Casimir bounds for a Heisenberg magnet on a star with three arms

Site i has spin sᵢ and spin vector Sᵢ (ħ = 1). Enclose the lowest eigenvalue E₀ of
  (a) H = S₁·S₂ + S₁·S₃ + S₁·S₄, with spin 1 on site 1; 1/2 on sites 2, 3 and 4
  (b) H = 4S₁·S₂ + 4S₁·S₃ + S₁·S₄, with all spins 1/2
  (c) H = S₁·S₂ + S₁·S₃ + S₁·S₄, with spin 1/2 on site 1; 1 on sites 2, 3 and 4

Bounds are rounded outwards (lower ones down, upper ones up). Percentages come from the rounded numbers as printed.

(a) Giving each term its own lowest eigenvalue, E₀ ≥ −3. Larger blocks can do better, and the addition of angular momenta solves some of them.

If the spins of two groups of sites add up to p ≥ q, the scalar product of their spin vectors is at least −q(p + 1). Allowing stars (a site with some of its neighbours), write H as the sum of the left sides in
  S₁·(S₂ + S₃ + S₄) ≥ −1·(5/2) = −5/2
So E₀ ≥ −5/2 = −2.5.

For an upper bound, take the state with
  S₂ + S₃ + S₄ (spin 3/2) and S₁ coupled to spin 1/2 up, with scalar product −5/2 and ⟨S₁ᶻ⟩ = −1/3, ⟨S₂ᶻ⟩ = ⟨S₃ᶻ⟩ = ⟨S₄ᶻ⟩ = 5/18
In a group of sites at its largest spin p, Sᵢ acts as sᵢ/p times the group's spin, and an inner bond gives sᵢsⱼ. The moments follow from a rule: if spins p and q are coupled to total spin S with Sᶻ = S, the first has the mean z component [S(S+1) + p(p+1) − q(q+1)]/(2S + 2). This gives ⟨H⟩ = −5/6 − 5/6 − 5/6 = −5/2 = −2.5. The bounds meet, so E₀ = −5/2 = −2.5.

(b) Term by term, E₀ ≥ −27/4.

Allowing stars, write H as the sum of the left sides in
  3S₁·(S₂ + S₃) ≥ −3·(1/2)·2 = −3
  S₁·(S₂ + S₃ + S₄) ≥ −(1/2)·(5/2) = −5/4
The shared terms add up: 3 + 1 = 4 for S₁·S₂, S₁·S₃. So E₀ ≥ −17/4 = −4.25.

For an upper bound, take the state with
  S₂ + S₃ (spin 1) and S₁ coupled to spin 1/2 up, with scalar product −1 and ⟨S₁ᶻ⟩ = −1/6, ⟨S₂ᶻ⟩ = ⟨S₃ᶻ⟩ = 1/3
  S₄ᶻ = 1/2
A bond between separate factors of the state gives ⟨Sᵢᶻ⟩⟨Sⱼᶻ⟩. This gives ⟨H⟩ = 4·(−1/2) + 4·(−1/2) + (−1/6)·(1/2) = −49/12 ≤ −4.0833.

Hence −4.25 ≤ E₀ ≤ −4.0833, a gap of 4.1% of the trial energy's depth below the spectrum's mean (at 0). Numerically (uncertified) E₀ ≈ −4.1223, so the lower bound has 77% of the slack.

(c) Term by term, E₀ ≥ −3.

Allowing stars, write H as the sum of the left sides in
  S₁·(S₂ + S₃ + S₄) ≥ −(1/2)·4 = −2
So E₀ ≥ −2.

For an upper bound, take the state with
  S₂ + S₃ + S₄ (spin 3) and S₁ coupled to spin 5/2 up, with scalar product −2 and ⟨S₁ᶻ⟩ = −5/14, ⟨S₂ᶻ⟩ = ⟨S₃ᶻ⟩ = ⟨S₄ᶻ⟩ = 20/21
This gives ⟨H⟩ = −2/3 − 2/3 − 2/3 = −2. The bounds meet, so E₀ = −2.